Ground-state bootstrap of two planar rotors with nematic coupling

The angles φⱼ have period 2π, and nⱼ = −i ∂/∂φⱼ has no cut-off. H = 2n₁² + n₂² + V, with
  V = −cos φ₁ − cos φ₂ + cos(φ₁ − φ₂) − 2 cos 3φ₁ − 2 cos 3φ₂ − 2 cos(2φ₁ − 2φ₂).
Bound the ground energy E₀ on both sides.

Bounds, including derived ones, are rounded outwards (lower ones down, upper ones up). Gaps and growth factors come from the printed numbers.

The ground state is invariant under (φ₁, φ₂) → (−φ₁, −φ₂). For an angle θ, write i[H, θ] = 2κm with [θ, m] = i, and V′ = i[m, V]. The stationarity of m sin tθ is the recursion 2κt⟨m cos tθ m⟩ = ⟨V′ sin tθ⟩ − ½κt³⟨cos tθ⟩. For instance, at t = 1:
  θ = 3φ₁: κ = 18, m = (1/3)n₁, V′ = (sin φ₁ − sin(φ₁ − φ₂) + 6 sin 3φ₁ + 4 sin(2φ₁ − 2φ₂))/3
    ⟨m cos θ m⟩ = (6 + ⟨cos 2φ₁⟩ − 54⟨cos 3φ₁⟩ − ⟨cos(2φ₁ + φ₂)⟩ + 4⟨cos(φ₁ + 2φ₂)⟩ − ⟨cos 4φ₁⟩ + ⟨cos(4φ₁ − φ₂)⟩ − 6⟨cos 6φ₁⟩ − 4⟨cos(5φ₁ − 2φ₂)⟩)/216
  θ = 2φ₁ − 2φ₂: κ = 12, m = (2n₁ − n₂)/6, V′ = (2 sin φ₁ − sin φ₂ − 3 sin(φ₁ − φ₂) + 12 sin 3φ₁ − 6 sin 3φ₂ + 12 sin(2φ₁ − 2φ₂))/6
    ⟨m cos θ m⟩ = (12 − 3⟨cos(φ₁ − φ₂)⟩ + 6⟨cos(2φ₁ + φ₂)⟩ + ⟨cos(2φ₁ − φ₂)⟩ + 12⟨cos(φ₁ + 2φ₂)⟩ + 2⟨cos(φ₁ − 2φ₂)⟩ − 72⟨cos(2φ₁ − 2φ₂)⟩ − 2⟨cos(3φ₁ − 2φ₂)⟩ − ⟨cos(2φ₁ − 3φ₂)⟩ + 3⟨cos(3φ₁ − 3φ₂)⟩ − 12⟨cos(5φ₁ − 2φ₂)⟩ − 6⟨cos(2φ₁ − 5φ₂)⟩ − 12⟨cos(4φ₁ − 4φ₂)⟩)/288

For a real periodic F, H is the local energy ε = (H exp F)/exp F plus a positive form in the operators ∂ⱼ − ∂ⱼF. Take
  F = 0.3 cos φ₁ + 0.52 cos φ₂ − 0.2 cos(φ₁ − φ₂) + 0.09 cos 3φ₁ + 0.17 cos 3φ₂ + 0.13 cos(2φ₁ − 2φ₂)
  ∂₁F = −0.3 sin φ₁ + 0.2 sin(φ₁ − φ₂) − 0.27 sin 3φ₁ − 0.26 sin(2φ₁ − 2φ₂)
  ∂₂F = −0.52 sin φ₂ − 0.2 sin(φ₁ − φ₂) − 0.51 sin 3φ₂ + 0.26 sin(2φ₁ − 2φ₂)
  ε = −0.58955 − 0.296 cos φ₁ − 0.36 cos φ₂ − 0.072 cos 2φ₁ + 0.556 cos(φ₁ − φ₂) − 0.13 cos 2φ₂ − 0.38 cos 3φ₁ − 0.0246 cos(2φ₁ + φ₂) − 0.2552 cos(2φ₁ − φ₂) − 0.0384 cos(φ₁ + 2φ₂) − 0.26 cos(φ₁ − 2φ₂) − 0.47 cos 3φ₂ + 0.162 cos 4φ₁ − 0.38 cos(2φ₁ − 2φ₂) + 0.2652 cos 4φ₂ − 0.108 cos(4φ₁ − φ₂) + 0.156 cos(3φ₁ − 2φ₂) + 0.1352 cos(2φ₁ − 3φ₂) − 0.102 cos(φ₁ − 4φ₂) + 0.0729 cos 6φ₁ − 0.156 cos(3φ₁ − 3φ₂) + 0.13005 cos 6φ₂ + 0.1404 cos(5φ₁ − 2φ₂) + 0.1326 cos(2φ₁ − 5φ₂) + 0.1014 cos(4φ₁ − 4φ₂)
A sum of squares proves ε ≥ −2.05, so E₀ ≥ −2.05.

At level L, an operator O combines products of up to L of V's exponentials, and of up to L − 1 with one nⱼ. Every state has ⟨O†O⟩ ≥ 0, and the ground state is stationary and has ⟨O†[H, O]⟩ ≥ 0 too. The least and greatest ⟨H⟩ that they allow bound E₀, by exactly checked semidefinite duals. The gap is from the lower bound to the best trial energy, relative to the energy gained from V, −E₀ ≈ 1.08.

L | operators | lower, from ⟨O†O⟩ alone | lower | upper | gap | seconds
1 | 15 | −1.919 | −1.460 | none | 0.35 | 0.1
2 | 87 | −1.099 | −1.0830 | 1.203 | 0.0019 | 11

Trial states give E₀ ≤ −0.904 (a product state) and E₀ ≤ −1.0810 (all |nⱼ| ≤ 15). With constraints left out at level 2:

restriction | lower | distance from the best trial energy grows by
⟨O†[H, O]⟩ ≥ 0 only at level 1, stationarity kept | −1.093 | ×6.0
no new operator uses 3φ₁ | −1.104 | ×12
no new operator uses φ₁ | −1.0860 | ×2.5

The constraints bound other means too. The last two columns are uncertified.

mean of | certified at level 2, with ⟨H⟩ ≤ the trial energy | an optimum of ⟨O†O⟩ ≥ 0 at level 1 | product state
cos(2φ₁ − 2φ₂) | [0.178, 0.196] | 0.37 | 0.083
cos(φ₁ − φ₂) | [−0.057, 0.044] | 0.17 | 0.22
cos 3φ₁ | [0.118, 0.131] | 0.29 | 0.13
cos 3φ₂ | [0.242, 0.264] | 0.39 | 0.29

O = 0.5 sin φ₁ − sin φ₂ − 0.1 sin(φ₁ − φ₂) + 0.1 sin 3φ₂ − 0.1 sin(2φ₁ − 2φ₂) has zero mean, ⟨O[H, O]⟩ ≤ 0.794 and ⟨O²⟩ ≥ 0.446, so E₁ − E₀ ≤ 1.781 (diagonalization gives 0.951). Second-order perturbation theory gives −1.417, which is provably too low.